How low can the lattice energy of rigid-ion Rb₃N be, over all crystal structures?

Ions are modelled as classical hard spheres with central point charges: Rb⁺ of radius 1.5 Å and N³⁻ of radius 1.45 Å. Two ions that don't overlap have the energy Z_i Z_j/r, with r in Å, so the unit is e²/(4πε₀ Å), about 14.4 eV. The radii only define a model, which needn't reproduce a real compound. Bound E₀, the infimum of the Ewald energy per formula unit over all periodic arrangements with the composition Rb₃N, at any density and with any cell.

Bounds are rounded outwards (lower ones down, upper ones up). Gaps and the bounds on M come from the printed energy bounds.

Onsager spreads each charge over its ion's surface. By Newton's theorem no pair energy changes, and the total with the self-energies Z²/(2R) is a nonnegative field energy. So E₀ ≥ −(3/1.5 + 9/1.45)/2 ≈ −(2 + 6.2069)/2 ≥ −4.104. Shells of like sign may overlap, since that only lowers their repulsion. So the cations' shells can grow by δ if the anions' shrink by δ. The best δ solves 3/(1.5 + δ)² = 9/(1.45 − δ)², and δ = −0.42 gives E₀ ≥ −(3/1.08 + 9/1.87)/2 ≈ −(2.7778 + 4.8128)/2 ≥ −3.796.

The contact distances are Rb–Rb 3, Rb–N 2.95, N–N 2.9, and the radius ratio is 1.03. Each structure type (or its antitype) below has its free parameters tuned within a range and is shrunk until ions touch. Only the nearest shells are listed.
type | N around Rb | touching, to 0.5% | volume (Å³) | E, at most
Y(OH)₃ (c/a = 0.62) | 3 at 2.95, 1 at 4.62 | Rb–N | 113 | −3.203
BiF₃ | 2.67 at 3.00, 2 at 3.46 | Rb–Rb | 83.1 | −3.193
AuCu₃ | 4 at 3.00, 8 at 5.20 | Rb–Rb | 76.4 | −3.188
Na₃As (c/a = 1.74) | 1.67 at 2.95, 2 at 3.32 | Rb–Rb, Rb–N | 101 | −3.149
Li₃N (c/a = 1.14) | 0.67 at 2.95, 2 at 3.00 | Rb–Rb, Rb–N | 138 | −3.131
ReO₃ | 2 at 2.95, 8 at 6.60 | Rb–N | 205 | −3.035
The first is P6₃/m with a = 7.483 and c/a = 0.623, N at (1/3, 2/3, 1/4), Rb at (0.42, 0.323, 1/4).
The Y(OH)₃ type lies 0.593 above the better smearing bound. No shells overlap in it, so all of that is field energy.

More generally, replace each pair energy by a smooth h_ij(r) that is no larger beyond contact. If the matrix of Fourier transforms ĥ_ij(k) is positive semidefinite, the sum of h over all pairs and self-pairs is a sum of squares over k, so E₀ ≥ −[3h_RbRb(0) + h_NN(0)]/2. A semidefinite program takes h_ij as a Gaussian-smoothed pair energy plus a polynomial in r² times a Gaussian, and interval arithmetic verifies it. Its dual is the relaxed optimum, a set of neighbour shells (uncertified, and counted only above 0.02 neighbours) that no crystal need have. Gaps are relative to the best lattice energy found.
method | N touching Rb | h_RbRb(0), h_NN(0) | lower bound | gap | seconds (per Gaussian width)
ionic radii | – | 0.667, 6.207 | −4.104 | 28% | –
shifted radii | – | 0.926, 4.813 | −3.796 | 19% | –
degree 3 | 4.7 | 0.992, 3.966 | −3.471 | 8.4% | 0.3
degree 7 | 4.34 | 0.9161, 4.0599 | −3.405 | 6.3% | 0.5
degree 15 | 4.31 | 0.930, 4.001 | −3.396 | 6.0% | 1.4
degree 23 | 4.3 | 0.9315, 3.9961 | −3.396 | 6.0% | 1.5
So −3.396 ≤ E₀ ≤ −3.203.

nearest shells | relaxed optimum | Y(OH)₃ type
Rb around Rb | 9.2 at 3.00, 19.5 at 4.84 | 2 at 3.13, 2 at 3.27
N around Rb | 4.3 at 2.95, 5.55 at 5.10 | 3 at 2.95, 1 at 4.62
N around N | 13.4 at 4.73, 24.4 at 7.73 | 2 at 4.66, 6 at 4.91
Without the hard cores between like charges, the bound falls to −3.414, and the optimum has Rb–Rb pairs at 2.89.

Write E = −3M/2.95, so that M is the Madelung constant at the contact distance. The Y(OH)₃ type has M ≥ 3.149, and no arrangement of these ions has M > 3.340.